Error bounds on the occupation of 2e in the methyl anion

The methyl anion, CH₃⁻, has three equal bonds from C, spaced evenly about the z axis at the polar angle ∠HCz, one of them in the yz plane. It has C–H = 1.14 Å and ∠HCz = 62°. Ĥ is the Coulomb Hamiltonian of 8 electrons (2 more are frozen) in 7 orbitals: 2a₁² 1e⁴ 3a₁² of Hartree–Fock (RHF) in aug-cc-pVDZ, and the 3 virtual combinations closest to the STO-3G space. Its rounded integrals define a finite-basis problem, not the continuum one. Energies are in mEh, with totals counted from E(RHF) = −39.508 Eh. The Fock levels are 2a₁ −615 (54% on C), 1e −234 (54% on H), 3a₁ −46 (94% on C), 2e 873 (54% on C) and 4a₁ 942 (52% on C). Percentages are uncertified weights of orbitals on sets of like atoms and, below, of vectors in excitations i → a of the RHF determinant (only the largest are listed).

ψ is the lowest of 260 ¹A′ states (in Cs), and A is the occupation of 2e, the number of electrons in that shell. Operators are projected on these states. Atomic orbitals are the valence STO-3G functions, projected on the active orbitals and Löwdin-orthogonalized. Enclose ⟨A⟩ in ψ from the means E, a and standard deviations σ, Δ of Ĥ, A in trial states φ: Ritz vectors in the Hartree–Fock determinant's Krylov spaces. A sharp floor under the second level may be used. Bounds are rounded outwards. Widths are taken from the printed bounds; other table entries, intermediate steps and diagnostics use unrounded values.

As an exception, ratios quoted in the text come from the printed numbers. Bounds on sin θ are rounded up, and the worst-case cos θ down.

The one-electron matrix of A has the rounded eigenvalues 0 (×5), 1 (×2). Filling the unrounded ones from either end with 4 pairs gives A₋ = 0 ≤ A ≤ A₊ = 4. The determinant is an eigenstate of A, with Δ = 0, and its σ² = 309² is 37% 1e² → 2e², 26% 2a₁ 1e → 2e 4a₁ and 8.2% 2a₁² → 4a₁². The second ¹A′ level (93% 3a₁ → 2e), rounded down, is β = 501. A verified Cholesky factorization of Ĥ − β plus a rank-one term proves that only ψ lies below it (this step needs the whole matrix, and is not timed below).

Write ψ = φ cos θ + χ sin θ, with χ ⊥ φ. Any admixture of levels above β adds to the spread of φ's energy, so (Temple, Eckart) tan θ ≤ σ/(β − E), which for Krylov 2 is 91.25/(501 + 52.2): at worst, sin θ = 0.1628 and cos θ = 0.9866. If B ⪰ 0 has mean b in φ, Cauchy–Schwarz gives ⟨B⟩ ≥ ⟨ψ|B|φ⟩²/b ≥ (b cos θ − Δ sin θ)²/b for a positive bracket (Weinhold). Here a = 0.036 and Δ = 0.2480. For B = A the bracket is 0.036×0.9866 − 0.2480×0.1628 = −0.005, which adds nothing to A₋. For B = 4 − A the bracket is 3.964×0.9866 − 0.2480×0.1628 = 3.871, so ⟨A⟩ ≤ 4 − 3.871²/3.964 < 0.23.

The same steps for each trial state, with the milliseconds taken to find it, give:
φ | dimension | ms | E | σ | a | Δ | sin θ ≤ | lower | upper
RHF | 1 | <0.1 | 0.0 | 309 | 0.000 | 0 | 0.525 | A₋ | 1.11
Krylov 2 | 2 | 0.3 | −52.2 | 91.3 | 0.036 | 0.248 | 0.163 | A₋ | 0.23
Krylov 4 | 4 | 0.4 | −55.8 | 13.1 | 0.047 | 0.286 | 0.0237 | 0.034 | 0.063
Krylov 6 | 6 | 0.6 | −55.8 | 2.21 | 0.0474 | 0.287 | 0.00397 | 0.0451 | 0.0498
Krylov 8 | 8 | 0.7 | −55.8 | 0.711 | 0.0475 | 0.288 | 0.00128 | 0.0467 | 0.0483
Krylov 12 | 12 | 1 | −55.8 | 0.0298 | 0.047524 | 0.288 | 5.36×10⁻⁵ | 0.047493 | 0.047556

The width at Krylov 12 is 0.13% of 0.0475, the distance from RHF's 0 to the uncertified true 0.0475.

Diagonalization (uncertified) gives E₀ = −55.83 and ⟨A⟩ = 0.0475248, and locates the slack. For some of the trial states, the table compares the bound on sin θ that an exact E₀ would allow with the true value, and then shows what the error χ is made of and how much it changes ⟨A⟩:
φ | E − E₀ | Eckart's √((E − E₀)/(β − E₀)) | true sin θ | χ | unsigned cosine of χ and (A − a)φ | linear term, sin 2θ ⟨χ, Aφ⟩ | ⟨A⟩ − a
Krylov 2 | 3.7 | 0.082 | 0.045 | 75% doubles | 0.36 | 0.0079 | 0.011
Krylov 4 | 0.065 | 0.011 | 0.0062 | 55% doubles | 0.12 | 0.00041 | 0.00047
Krylov 6 | 0.0032 | 0.0025 | 0.0019 | 79% singles | 0.071 | 7.8×10⁻⁵ | 8.0×10⁻⁵
Krylov 8 | 0.00031 | 0.00075 | 0.00056 | 79% singles | 0.0070 | −2.3×10⁻⁶ | −2.2×10⁻⁶

At Krylov 4, the bound on sin θ is 3.8 times the truth: it allows for an error only 557 above E₀, while the root-mean-square excitation is 2120.

With Krylov 12's sin θ ≤ 5.36×10⁻⁵, other observables are bounded too:
observable | range | RHF | a | Δ | lower | upper
dipole moment μ_z, Σqz over all charges q, about the centre of nuclear charge (in D) | [−12.8, 10.9] | 2.0954 | 2.12245 | 2.82 | 2.12214 | 2.12276
valence population of C, the number of electrons in its atomic orbitals | [2, 8] | 4.8026 | 4.81401 | 1.04 | 4.81389 | 4.81412

Varying ∠HCz, with new orbitals, Krylov 12 gives:
∠HCz | β − E | σ | sin θ ≤ | range | a | Δ | lower | upper
55° | 563 | 0.0252 | 4.49×10⁻⁵ | [0, 4] | 0.051835 | 0.302 | 0.051807 | 0.051863
62° | 557 | 0.0298 | 5.36×10⁻⁵ | [0, 4] | 0.047524 | 0.288 | 0.047493 | 0.047556
75° | 523 | 0.0315 | 6.04×10⁻⁵ | [0, 4] | 0.041941 | 0.266 | 0.041908 | 0.041973
85° | 471 | 0.0370 | 7.85×10⁻⁵ | [0, 4] | 0.039943 | 0.257 | 0.039902 | 0.039984

So ⟨A⟩ falls at each step from 55° to 85°.